Density-matrix bounds for borylallene (H₂BCHCCH₂) as it twists about C1–C3, (6e, 7o)

The model geometry is Cs, with these bond lengths in Å: C1–C2 1.29; C2–C3 1.31; B–C3 1.54; C1–H1, C1–H2 1.08; C3–H3 1.08; B–H4 1.17; B–H5 1.17. Angles: C1–C2–C3 180°, C2–C3–B 121°, H3–C3–B 120°, H4–B–C3 120°, H5–B–C3 120°, H1–C1–C2 122°. Dihedrals: H1–C1–C3–B −89°, C2–C3–B–H4 180°, H5–B–C3–C2 0°, H3–C3–B–H4 0°. From there the two halves turn rigidly about C1–C3, until the dihedral H1–C1–C3–B is θ = 0°, 30°, 60°, 90°, 120°, 150° and 180°. At each point H is the Coulomb Hamiltonian of 6 electrons in the 7 natural orbitals of a singlet CASSCF/6-31G solution, with 11 inner orbitals kept full. This finite model is defined by its integrals in double precision, and its lower bounds say nothing about the continuum.

Orbitals at 90° (main atomic weights; outer means beyond the valence shells):
1: σ(C1–C2); C1 2p 40%, C2 2p 27%, C2 2s 22%
2: π(C1–C2); C1 2p 54%, C2 2p 45%
3: π(C2–C3); C3 2p 51%, C2 2p 41%
4: π*(C2–C3); C2 2p 54%, C3 2p 39%
5: π*(C1–C2); C2 2p 51%, C1 2p 46%
6: σ*(C1–C2); C2 2s 33%, C1 2p 26%, C1 2s 24%
7: partly outer

E(θ) is H's lowest singlet eigenvalue, in millihartree (mEh) from −141.071 hartree. The correlation energy will mean its depth below the restricted Hartree–Fock solution of H that is reached from Φ, the closed-shell determinant of these orbitals with most weight in that state. How do the lower bounds hold up along this path, and do MP2 or coupled cluster fall below them?

Energy bounds are rounded outwards (lower ones down, upper ones up), and MP2, CCSD and CCSD(T) energies towards E. The bounds' gaps, and the percentages that follow, come from the printed numbers.

⟨H⟩ is linear in the one- and two-electron density matrices (the moments), so its minimum under conditions that every state obeys is a lower bound, here certified in interval arithmetic. The minimizing moments are called the optimum. With annihilators a, occupations n = a†a and their total N, ⟨B†B⟩ ≥ 0 for any linear combination B of monomials aa (D), a†a† (Q) or a†a (G). For aaa (T1) or a†aa (T2), the three-electron terms cancel in ⟨B†B + BB†⟩ ≥ 0. The moments are spin-invariant, and obey the sum rules ⟨X(N − 6)⟩ = ⟨XS_z⟩ = 0 for X = 1 or a†a.

Full CI gives the trial state Ψ, which is numerically exact, so the gaps below are the lower bounds' own slack.
θ | natural occupations | weight of Φ | correlation energy | E ≤
0° | 1.98 1.93 1.82 0.17 0.07 0.02 0.01 | 0.87 | 82.6 | 12.656
30° | 1.98 1.93 1.89 0.10 0.07 0.02 0.00 | 0.91 | 87.7 | −39.658
60° | 1.98 1.93 1.92 0.08 0.07 0.02 0.00 | 0.92 | 87.2 | −74.678
90° | 1.98 1.93 1.92 0.07 0.07 0.02 0.00 | 0.92 | 86.7 | −87.359
120° | 1.98 1.93 1.92 0.08 0.07 0.02 0.00 | 0.92 | 87.1 | −76.250
150° | 1.98 1.93 1.89 0.10 0.07 0.02 0.00 | 0.91 | 87.8 | −42.613
180° | 1.98 1.93 1.83 0.16 0.07 0.02 0.01 | 0.88 | 83.3 | 8.826

Lower bounds, with each gap as a share of the correlation energy:
θ | DQ | DQG | DQG+T1 | DQG+T1+T2
0° | −191 (247%) | 3.03 (12%) | 9.60 (3.7%) | 12.381 (0.33%)
30° | −254 (244%) | −46.28 (7.6%) | −41.88 (2.5%) | −39.868 (0.24%)
60° | −293 (250%) | −80.40 (6.6%) | −76.612 (2.2%) | −74.872 (0.22%)
90° | −307 (253%) | −92.81 (6.3%) | −89.209 (2.1%) | −87.547 (0.22%)
120° | −295 (251%) | −81.94 (6.5%) | −78.173 (2.2%) | −76.443 (0.22%)
150° | −257 (244%) | −49.15 (7.4%) | −44.81 (2.5%) | −42.821 (0.24%)
180° | −196 (246%) | −0.37 (11%) | 5.88 (3.5%) | 8.563 (0.32%)
mean seconds | 0.3 | 0.4 | 1 | 7.5

Next is the DQG optimum, uncertified. An eigenvalue is the least value of a condition's mean square over B with coefficients of norm 1 (– if above −10⁻⁵).
θ | DQG gap | largest difference from Ψ's occupations | T1 eigenvalue | T2 eigenvalue | gap closed by T1
0° | 9.626 | 0.041 | −0.012 | −0.017 | 68%
30° | 6.622 | 0.017 | −0.0062 | −0.0099 | 66%
60° | 5.722 | 0.0090 | −0.0056 | −0.0090 | 66%
90° | 5.451 | 0.0095 | −0.0054 | −0.0085 | 66%
120° | 5.69 | 0.0087 | −0.0056 | −0.0089 | 66%
150° | 6.537 | 0.016 | −0.0061 | −0.0098 | 66%
180° | 9.196 | 0.037 | −0.011 | −0.015 | 68%

At 0°, where the DQG gap is largest in mEh, Ψ has the leading weights |2220000⟩ 0.869, |2202000⟩ 0.061, |2111100⟩ 0.033 (digits are occupations of that point's natural orbitals, in order). The DQG optimum violates T2, for example on orbitals 2 [π(C–C)], 3 [π(C1–C2, B–C3)] and 5 [π*(C–C)]. Take B₁ = a†₅↓a₃↑a₂↑ and B₂ = a†₃↓a₅↑a₂↑ (braces are anticommutators).
rounded mean of | Ψ | DQG
{B₁†, B₁} = n₂↑n₃↑(1−n₅↓) + (1−n₂↑)(1−n₃↑)n₅↓ = n₅↓ + n₂↑n₃↑ − n₂↑n₅↓ − n₃↑n₅↓ | 0.877 | 0.878
{B₂†, B₂} = n₂↑(1−n₃↓)n₅↑ + (1−n₂↑)n₃↓(1−n₅↑) | 0.009 | 0.002
{B₁†, B₂} = −[n₂↑ + (1−n₂↑)]a†₃↑a†₃↓a₅↓a₅↑ = −a†₃↑a†₃↓a₅↓a₅↑ | 0.072 | 0.086
In the last column the cross term's size exceeds the Cauchy–Schwarz limit √(0.878×0.002) = 0.042. For B = B₁ − 7B₂, ⟨B†B + BB†⟩ = 0.878 + 49×0.002 − 14×0.086 = −0.228, against 0.310 in Ψ. Alone, this 2×2 block gives E ≥ 3.22, closing 2.0% of the gap.

That optimum also violates T1, for example on orbitals 3 [π(C1–C2, B–C3)], 4 [nonbonding] and 5 [π*(C–C)]. Take B₁ = a₅↓a₅↑a₄↑ and B₂ = a₄↑a₃↓a₃↑.
rounded mean of | Ψ | DQG
{B₁†, B₁} = n₄↑n₅↑n₅↓ + (1−n₄↑)(1−n₅↑)(1−n₅↓) = 1 − n₄↑ − n₅↑ − n₅↓ + n₄↑n₅↑ + n₄↑n₅↓ + n₅↑n₅↓ | 0.878 | 0.880
{B₂†, B₂} = n₃↑n₃↓n₄↑ + (1−n₃↑)(1−n₃↓)(1−n₄↑) | 0.010 | 0.004
{B₁†, B₂} = [n₄↑ + (1−n₄↑)]a†₅↑a†₅↓a₃↓a₃↑ = a†₅↑a†₅↓a₃↓a₃↑ | −0.072 | −0.086
In the last column the cross term's size exceeds the Cauchy–Schwarz limit √(0.880×0.004) = 0.059. For B = B₁ + 8B₂, ⟨B†B + BB†⟩ = 0.880 + 64×0.004 − 16×0.086 = −0.240, against 0.366 in Ψ. Alone, this 2×2 block gives E ≥ 3.08, closing 0.5% of the gap.

At 90°, Ψ has the leading weights |2220000⟩ 0.922, |2202000⟩ 0.033, |2020200⟩ 0.025. The DQG optimum violates T2, for example on orbitals 2 [π(C1–C2)], 3 [π(C2–C3)], 4 [π*(C2–C3)] and 5 [π*(C1–C2)]. Take B₁ = a†₄↓a₅↑a₃↑ and B₂ = a†₄↓a₄↑a₂↑.
rounded mean of | Ψ | DQG
{B₁†, B₁} = n₃↑(1−n₄↓)n₅↑ + (1−n₃↑)n₄↓(1−n₅↑) = n₄↓ − n₃↑n₄↓ + n₃↑n₅↑ − n₄↓n₅↑ | 0.0641 | 0.0629
{B₂†, B₂} = n₂↑n₄↑(1−n₄↓) + (1−n₂↑)(1−n₄↑)n₄↓ | 0.0018 | −0.0006
{B₁†, B₂} = [(1−n₄↓) + n₄↓]a†₃↑a†₅↑a₄↑a₂↑ = a†₃↑a†₅↑a₄↑a₂↑ | 0.0086 | 0.0117
The last column's −0.0006 for B₂ is already impossible, and the cross term makes it worse. For B = B₁ − 4B₂, ⟨B†B + BB†⟩ = 0.0629 − 16×0.0006 − 8×0.0117 = −0.0403, against 0.0241 in Ψ. Alone, this 2×2 block gives E ≥ −92.57, closing 4.4% of the gap.

That optimum also violates T1, for example on orbitals 2 [π(C1–C2)], 3 [π(C2–C3)], 4 [π*(C2–C3)] and 5 [π*(C1–C2)]. Take B₁ = a₄↓a₄↑a₂↑ and B₂ = a₅↓a₄↑a₃↑.
rounded mean of | Ψ | DQG
{B₁†, B₁} = n₂↑n₄↑n₄↓ + (1−n₂↑)(1−n₄↑)(1−n₄↓) = 1 − n₂↑ − n₄↑ − n₄↓ + n₂↑n₄↑ + n₂↑n₄↓ + n₄↑n₄↓ | 0.0645 | 0.0649
{B₂†, B₂} = n₃↑n₄↑n₅↓ + (1−n₃↑)(1−n₄↑)(1−n₅↓) | 0.0027 | 0.0011
{B₁†, B₂} = [n₄↑ + (1−n₄↑)]a†₂↑a†₄↓a₅↓a₃↑ = a†₂↑a†₄↓a₅↓a₃↑ | 0.0081 | 0.0146
In the last column the cross term's size exceeds the Cauchy–Schwarz limit √(0.0649×0.0011) = 0.0084. For B = B₁ − 4B₂, ⟨B†B + BB†⟩ = 0.0649 + 16×0.0011 − 8×0.0146 = −0.0343, against 0.0429 in Ψ. Alone, this 2×2 block gives E ≥ −92.72, closing 1.7% of the gap.

At 180°, Ψ has the leading weights |2220000⟩ 0.876, |2202000⟩ 0.055, |2111100⟩ 0.033. The DQG optimum violates T2, for example on orbitals 2 [π(C–C)], 3 [π(C1–C2, B–C3)] and 5 [π*(C–C)]. Take B₁ = a†₅↓a₃↑a₂↑ and B₂ = a†₃↓a₅↑a₂↑.
rounded mean of | Ψ | DQG
{B₁†, B₁} = n₂↑n₃↑(1−n₅↓) + (1−n₂↑)(1−n₃↑)n₅↓ = n₅↓ + n₂↑n₃↑ − n₂↑n₅↓ − n₃↑n₅↓ | 0.884 | 0.885
{B₂†, B₂} = n₂↑(1−n₃↓)n₅↑ + (1−n₂↑)n₃↓(1−n₅↑) | 0.009 | 0.003
{B₁†, B₂} = −[n₂↑ + (1−n₂↑)]a†₃↑a†₃↓a₅↓a₅↑ = −a†₃↑a†₃↓a₅↓a₅↑ | 0.073 | 0.084
In the last column the cross term's size exceeds the Cauchy–Schwarz limit √(0.885×0.003) = 0.052. For B = B₁ − 7B₂, ⟨B†B + BB†⟩ = 0.885 + 49×0.003 − 14×0.084 = −0.144, against 0.303 in Ψ. Alone, this 2×2 block, the better of two tried, gives E ≥ −0.23, closing 1.5% of the gap.

MP2, CCSD (iterated from the CISD amplitudes) and CCSD(T) are floating-point values for the same H, on the restricted Hartree–Fock solution that Φ relaxes to. A ? means that the printed bounds do not decide. Unmarked values lie above E.
θ | HOMO–LUMO gap (hartree) | MP2 | CCSD | CCSD(T)
0° | 0.38 | 42.3 | 14.30 | 12.610 ?
30° | 0.49 | −12.9 | −38.89 | −39.463
60° | 0.57 | −50.3 | −74.09 | −74.482
90° | 0.62 | −63.7 | −86.81 | −87.164
120° | 0.57 | −51.9 | −75.67 | −76.054
150° | 0.50 | −16.1 | −41.86 | −42.417
180° | 0.39 | 38.2 | 10.32 | 8.865
None of the values shown falls below a lower bound.

One point's lower bound and another's upper bound enclose E(0°) − E(90°), which the trial energies put at 100.015.
conditions | at least | at most | width over that
DQG | 3.03 − (−87.359) = 90.389 | 12.656 − (−92.81) = 105.466 | 15%
DQG+T1 | 9.60 − (−87.359) = 96.959 | 12.656 − (−89.209) = 101.865 | 4.9%
DQG+T1+T2 | 12.381 − (−87.359) = 99.74 | 12.656 − (−87.547) = 100.203 | 0.46%
DQG proves that 90° is the lowest of these points in this orbital space, whereas DQ cannot rule out 0°, 30°, 60°, 120°, 150° or 180°.